Ground-space overlaps and the gap of a 4-state chain with a matrix-product ground state

On an infinite chain with the states |0⟩, |1⟩, |2⟩, |3⟩, Ω has amplitudes ⋯A(s₁)A(s₂)⋯, where
A(0) = [[0,2], [−1,1]]
A(1) = [[0,0], [2,0]]
A(2) = [[0,0], [0,1]]
A(3) = [[2,0], [−1,0]]
In H = Σhᵢ, each h projects 2 adjacent sites on the kernel of their density matrix in Ω. Bound the bulk gap Δ.

All bounds are rounded outwards (lower ones down, upper ones up). Percentages come from the printed bounds.

The entries of A(s₁)A(s₂) give the 2-site states that occur in Ω:
(1,1): −2|00⟩ + 4|01⟩ − 2|03⟩ + 4|33⟩
(1,2): 2|00⟩ + 2|02⟩ + 4|30⟩
(2,1): −|00⟩ + 2|01⟩ − 3|03⟩ + 4|13⟩ − |20⟩ + 2|21⟩ − |23⟩ − 2|33⟩
(2,2): −|00⟩ + |02⟩ + 4|10⟩ + |20⟩ + |22⟩ − 2|30⟩
They span 4 of 16 dimensions. Products of length 1 span all 2×2 matrices and 2 sites have exactly 4 zero-energy states. So on any longer stretch those differ only by their end indices, and Ω is the infinite chain's only one.

Lower bounds. Let εₘ be the least nonzero level of m consecutive terms with open ends. Terms more than 1 apart commute, so their products are ≥ 0, and ‖h‖ ≤ 1. Squaring the block and adding its translates, as Knabe did, then gives Δ ≥ (mεₘ − 1)/(m − 1), which no length below makes positive. Gosset and Mozgunov's weights j(m + 1 − j) on the terms give (25/21)(ε₄ − 1/5) at m = 4. A semidefinite program also finds a γ for which H² − γH splits into positive m-term pieces and positive distant products, so Δ ≥ γ.
m | largest matrix | εₘ ≥ | Gosset–Mozgunov | unknowns in the program | γ | seconds
2 | 60 | 0.3577 | none | 40 | 0.153 | 0.07
3 | 252 | 0.2816 | none | 1600 | 0.2177 | 4
4 | 1020 | 0.2486 | 0.0578 | – | not run | 1

The transfer map E(X) = ΣA(s)XA(s)ᵀ is [[4,0,0,4], [−2,0,−2,2], [−2,−2,0,2], [6,−1,−1,2]] on X₁₁,X₁₂,X₂₁,X₂₂. From (x − 2)(x − 8)(x² + 4x + 8) = 0 its top eigenvalue is λ = 8, with left eigenvector L = [[16,−1], [−1,10]] and right R = diag(1, 1). The next in modulus is 2.83e^(±0.75πi), so the correlation length is 0.962.

Inner products of n-site ground states are entries of Eⁿ:
E²: [[40,−4,−4,24], [8,2,−2,−8], [8,−2,2,−8], [40,0,0,24]]
E³: [[320,−16,−16,192], [−16,12,4,16], [−16,4,12,16], [304,−24,−24,208]]
E⁴: [[2496,−160,−160,1600], [0,−24,−40,0], [0,−40,−24,0], [2560,−160,−160,1536]]
E⁵: [[20224,−1280,−1280,12544], [128,80,48,−128], [128,48,80,−128], [20096,−1216,−1216,12672]]
They fix δ = ‖G_XY G_YZ − G_XYZ‖, where G projects on the zero-energy states of adjacent stretches X, Y, Z. Following Fannes, Nachtergaele and Werner, cover the chain by blocks XY of m terms, s = |X| = |Z| sites apart. Each is at least εₘ(1 − G), and those projectors add up to an operator with gap at least 1 − 2δ. Averaging over the s placements gives Δ ≥ (s/m)εₘ(1 − 2δ):
2+1+2 sites: δ ≤ 0.652, no bound
2+2+2 sites: δ ≤ 0.264, Δ ≥ (2/3)·0.2816·0.472 ≥ 0.0886
3+2+3 sites: δ ≤ 0.261, Δ ≥ (3/4)·0.2486·0.478 ≥ 0.0891
Nachtergaele's martingale method instead sorts an excitation by the leftmost site Z at which it leaves the ground space. If YZ has n sites and m terms, X is infinite and δ√n < 1, then Δ ≥ εₘ(1 − δ√n)²/m:
∞+2+1 sites: δ ≤ 0.265, δ√3 ≤ 0.459, Δ ≥ 0.3577·0.541²/2 ≥ 0.0523
∞+3+1 sites: δ ≤ 0.0776, δ√4 ≤ 0.156, Δ ≥ 0.2816·0.844²/3 ≥ 0.0668
∞+4+1 sites: δ ≤ 0.0179, δ√5 ≤ 0.041, Δ ≥ 0.2486·0.959²/4 ≥ 0.0571

One site has density matrix [[40,−10,4,6], [−10,20,0,−12], [4,0,5,0], [6,−12,0,39]]/104. A single mode Σₓe^(ikx)(Oₓ − ⟨O⟩)Ω is orthogonal to Ω, so Δ is at most its energy f/S, where f and S are the Fourier sums over all x of ⟨O₀†HOₓ⟩ and of the connected Cₓ = ⟨O₀†Oₓ⟩. Cₓ and S come from unrounded values. The 9 best distinct bounds from the |s⟩⟨t|, with k the best multiple of π/2 or π/3 for each O:
O | ⟨O⟩ | C₀, C₁, C₂ | f | k | S | Δ ≤
|0⟩⟨0| | 5/13 | 40/169, −319/5408, 1/169 | 0.212 − 0.0329 cos k | π | 7/20 | 0.700
|0⟩⟨2| | 1/26 | 63/1352, 9/2704, 1/43264 | 0.0538 + 0.00514 cos k | 0 | 0.0559 | 1.06
|0⟩⟨3| | 3/52 | 0.372, −9/2704, 0.0246 | 0.436 + 0.0239 cos k | π | 447/1040 | 0.959
|1⟩⟨1| | 5/26 | 105/676, −25/676, 15/1352 | 0.1923 − 0.02986 cos k | π | 1/4 | 0.889
|1⟩⟨2| | 0 | 5/104, 0, 0 | 0.064442 − 0.000017159 cos k | 0 | 5/104 | 1.35
|1⟩⟨3| | −3/26 | 489/1352, −9/676, 3/2704 | 0.490 + 0.00315 cos k | π | 201/520 | 1.26
|3⟩⟨0| | 3/52 | 0.381, −9/2704, 0.0246 | 0.4304 − 0.002257 cos k | π | 457/1040 | 0.985
|3⟩⟨1| | −3/26 | 121/676, −9/676, 3/2704 | 0.2084 − 0.005904 cos k | π | 53/260 | 1.06
|3⟩⟨3| | 3/8 | 15/64, 3/64, −3/128 | 0.2455 + 0.1100 cos k | 2π/3 | 531/2368 | 0.850
Optimizing a plane wave of one tensor that replaces the A's on 1, 2, 3, 4 sites (12, 48, 192, 768 parameters, 4 s) gives Δ ≤ 0.229, 0.2258, 0.2257, 0.2257 at k = 13π/16.

So 0.2177 ≤ Δ ≤ 0.2257, a width of 3.5% of the upper bound. Overlapping blocks reach 39% of the upper bound, and the martingale method 30%.